Lower bounds from smaller clusters, for charges (−2, +2, −1, −2, +3) of masses (10, 3, 3, 3, 1) in a plane

Five point charges move in a continuous plane, with H = Σ pᵢ²/2mᵢ + Σᵢ<ⱼ qᵢqⱼ/rᵢⱼ and ħ = 1. Particles 1 to 5 have charges −2, +2, −1, −2, +3 and masses 10, 3, 3, 3, 1. E is the bottom of the spectrum, at zero total momentum. Labels such as 12 name groups of particles. Bound E by splitting H.

Bounds are rounded outwards (lower ones down, upper ones up), with each ν in the sums over pairs rounded down. Gaps, and percentages of them, come from the printed numbers.

If H is split into pieces, E is at least the sum of their ground energies. An attraction −g/r with kinetic energy νk²/2, where the momentum k is conjugate to the separation, has the ground energy −2g²/ν. An isolated pair has ν = 1/mᵢ + 1/mⱼ:
attracting pairs | g | ν | energy alone
12 | 4 | 13/30 | −73.85
15 | 6 | 1.1 | −65.45
23 | 2 | 2/3 | −12
24 | 4 | 2/3 | −48
35 | 3 | 4/3 | −13.5
45 | 6 | 4/3 | −54

Drop the repulsions (13, 14, 25, 34) and divide each particle's kinetic energy equally among its attractions. Rounded down, the pairs get ν₁₂ = 0.1611; ν₁₅ = 0.3833; ν₂₃ = ν₂₄ = 5/18; ν₃₅ = ν₄₅ = 0.5, so E ≥ −2[16/0.1611 + 36/0.3833 + 4/(5/18) + 16/(5/18) + 9/0.5 + 36/0.5] ≥ −710.48. Better, particle 1 gives 0.68 to 12 and 0.32 to 15; 2 gives 0.8 to 12 and 0.2 to 24; 3 gives 0.5 to 23 and 0.5 to 35; 4 gives 0.81 to 24 and 0.19 to 45; 5 gives 0.47 to 15, 0.09 to 35 and 0.44 to 45. Then ν₁₂ = 0.3346; ν₁₅ = 0.502; ν₂₃ = 1/6; ν₂₄ = 0.3366; ν₃₅ = 0.2566; ν₄₅ = 0.5033, and E ≥ −2[16/0.3346 + 36/0.502 + 4/(1/6) + 16/0.3366 + 9/0.2566 + 36/0.5033] ≥ −595.34.

At zero total momentum p₁ can be eliminated, and any combination Σcₙpₙ with cⱼ − cᵢ = 1 (and c₁ = 0) is conjugate to the separation of i and j. A semidefinite program picks
k₁₂ = p₂ + 0.363p₃ + 0.43p₄ + 0.243p₅, ν₁₂ = 0.345
k₁₅ = 0.13p₂ + 0.233p₃ + 0.279p₄ + p₅, ν₁₅ = 0.71
k₂₃ = −0.225p₂ + 0.775p₃ − 0.002p₄ + 0.069p₅, ν₂₃ = 0.29
k₂₄ = −0.355p₂ + 0.037p₃ + 0.645p₄ + 0.176p₅, ν₂₄ = 0.437
k₃₅ = −0.034p₂ − 0.595p₃ + 0.028p₄ + 0.405p₅, ν₃₅ = 0.488
k₄₅ = −0.081p₂ + 0.007p₃ − 0.409p₄ + 0.591p₅, ν₄₅ = 0.784
To three decimals, Σνk² is 0.432p₂² + 0.432p₃² + 0.432p₄² + 1.099p₅² + 0.2p₂·p₃ + 0.199p₂·p₄ + 0.2p₂·p₅ + 0.199p₃·p₄ + 0.2p₃·p₅ + 0.199p₄·p₅, and twice the kinetic energy is 0.433p₂² + 0.433p₃² + 0.433p₄² + 1.1p₅² + 0.2p₂·p₃ + 0.2p₂·p₄ + 0.2p₂·p₅ + 0.2p₃·p₄ + 0.2p₃·p₅ + 0.2p₄·p₅. Unrounded, the latter minus the former is positive semidefinite. So E ≥ −2[16/0.345 + 36/0.71 + 4/0.29 + 16/0.437 + 9/0.488 + 36/0.784] ≥ −423.70.

A triple can also keep part of a repulsion. Each takes a positive part of the kinetic form, which fixes its three ν (rounded here, with their shares of the isolated values; the rest of each is spent in triples that lack that pair). Its energy is at least inf (hφ)/φ for its Hamiltonian h and any φ > 0 (Barta). Here log φ is a polynomial of 255 terms in compactified distances, and Bernstein expansions verify the infimum. With optimized shares:
125: potential −2.16/r₁₂ − 3.12/r₁₅ + 3.18/r₂₅, with ν₁₂ = 0.2026 (47%), ν₁₅ = 0.4029 (37%), ν₂₅ = 0.2323 (17%). Its pair 15 alone would have −48.32, and the triple is above −49.085.
123: potential −0.68/r₁₂ − 1.5/r₂₃ + 1.16/r₁₃, with ν₁₂ = 0.07864 (18%), ν₂₃ = 0.29101 (44%), ν₁₃ = 0.08776 (20%). Its pair 23 alone would have −15.46, and the triple is above −15.769.
124: potential −1.16/r₁₂ − 1.84/r₂₄ + 1.76/r₁₄, with ν₁₂ = 0.1296 (30%), ν₂₄ = 0.2646 (40%), ν₁₄ = 0.0439 (10%). Its pair 24 alone would have −25.59, and the triple is above −25.987.
234: potential −0.42/r₂₃ − 0.24/r₂₄ + 0.38/r₃₄, with ν₂₃ = 0.08359 (13%), ν₂₄ = 0.03201 (4.8%), ν₃₄ = 0.02440 (3.7%). Its pair 23 alone would have −4.221, and the triple is above −4.296.
235: potential −0.08/r₂₃ − 0.09/r₃₅ + 0.06/r₂₅, with ν₂₃ = 0.02206 (3.3%), ν₃₅ = 0.02707 (2.0%), ν₂₅ = 0.00137 (0.10%). Its pair 35 alone would have −0.598, and the triple is above −0.992, by a smaller φ of 71 terms.
245: potential −1.92/r₂₄ − 2.46/r₄₅ + 2.76/r₂₅, with ν₂₄ = 0.2742 (41%), ν₄₅ = 0.4042 (30%), ν₂₅ = 0.0630 (4.7%). Its pair 45 alone would have −29.94, and the triple is above −30.306.
135: potential −0.54/r₁₅ − 1.14/r₃₅ + 0.84/r₁₃, with ν₁₅ = 0.09582 (8.7%), ν₃₅ = 0.27848 (21%), ν₁₃ = 0.05745 (13%). Its pair 35 alone would have −9.334, and the triple is above −9.511.
145: potential −2.34/r₁₅ − 2.46/r₄₅ + 2.24/r₁₄, with ν₁₅ = 0.4350 (40%), ν₄₅ = 0.5097 (38%), ν₁₄ = 0.0244 (5.6%). Its pair 15 alone would have −25.18, and the triple is above −33.475.
345: potential −1.77/r₃₅ − 1.08/r₄₅ + 1.62/r₃₄, with ν₃₅ = 0.4089 (31%), ν₄₅ = 0.1929 (14%), ν₃₄ = 0.0747 (11%). Its pair 35 alone would have −15.32, and the triple is above −15.558.
So E ≥ −49.085 − 15.769 − 25.987 − 4.296 − 0.992 − 30.306 − 9.511 − 33.475 − 15.558 ≥ −184.98.

From above, 300 correlated Gaussians give E ≤ −140.35, in ball arithmetic. Relative to that energy:
pieces | E ≥ | gap | seconds
pairs, equal shares | −710.48 | 406% | –
pairs, tuned shares | −595.34 | 324% | –
pairs, mixed momenta | −423.70 | 202% | 0.07
triples | −184.98 | 32% | 590
Thus −184.98 ≤ E ≤ −140.35, from the row for triples. Triples close 84% of the gap that pairs leave.

The rest is uncertified. The triples' own trial energies add up to −182.17, so up to about 6.3% of their gap comes from bounding them, and the rest from the splitting. With the repulsions dropped, the best triples would give about −401. In the Gaussian state the repulsion is 14.1 (13), 45.2 (14), 61.2 (25) and 13.1 (34), or 47% of the pairs' gap of 283.35. Each triple's mean in that state exceeds its bound. The last column is the loss, relative to |E|, of the best splitting without that triple and its copies.
triple | mean | excess, over all copies | loss without it
125 | −41.035 | 8.050 | 14%
123 | −12.378 | 3.391 | 1.9%
124 | −21.872 | 4.115 | 7.3%
234 | −2.337 | 1.959 | under 0.5%
235 | −0.397 | 0.595 | under 0.5%
245 | −20.458 | 9.848 | 9.5%
135 | −5.845 | 3.666 | 1.1%
145 | −25.319 | 8.156 | 14%
345 | −10.712 | 4.846 | 2.7%

The relaxations' optimal ⟨1/r⟩, beside the Gaussian state's:
pairs | coupling | pairs' optimum | triples' optimum | Gaussians
12 | −4 | 46.4 | 27 | 30.3
13 | +2 | dropped | 7.1 | 7.07
14 | +4 | dropped | 9.0 | 11.3
15 | −6 | 33.8 | 19 | 15.3
23 | −2 | 27.6 | 14 | 7.76
24 | −4 | 36.6 | 20 | 15.6
25 | +6 | dropped | 6.7 | 10.2
34 | +2 | dropped | 5.7 | 6.54
35 | −3 | 24.6 | 12 | 7.83
45 | −6 | 30.6 | 17 | 16.6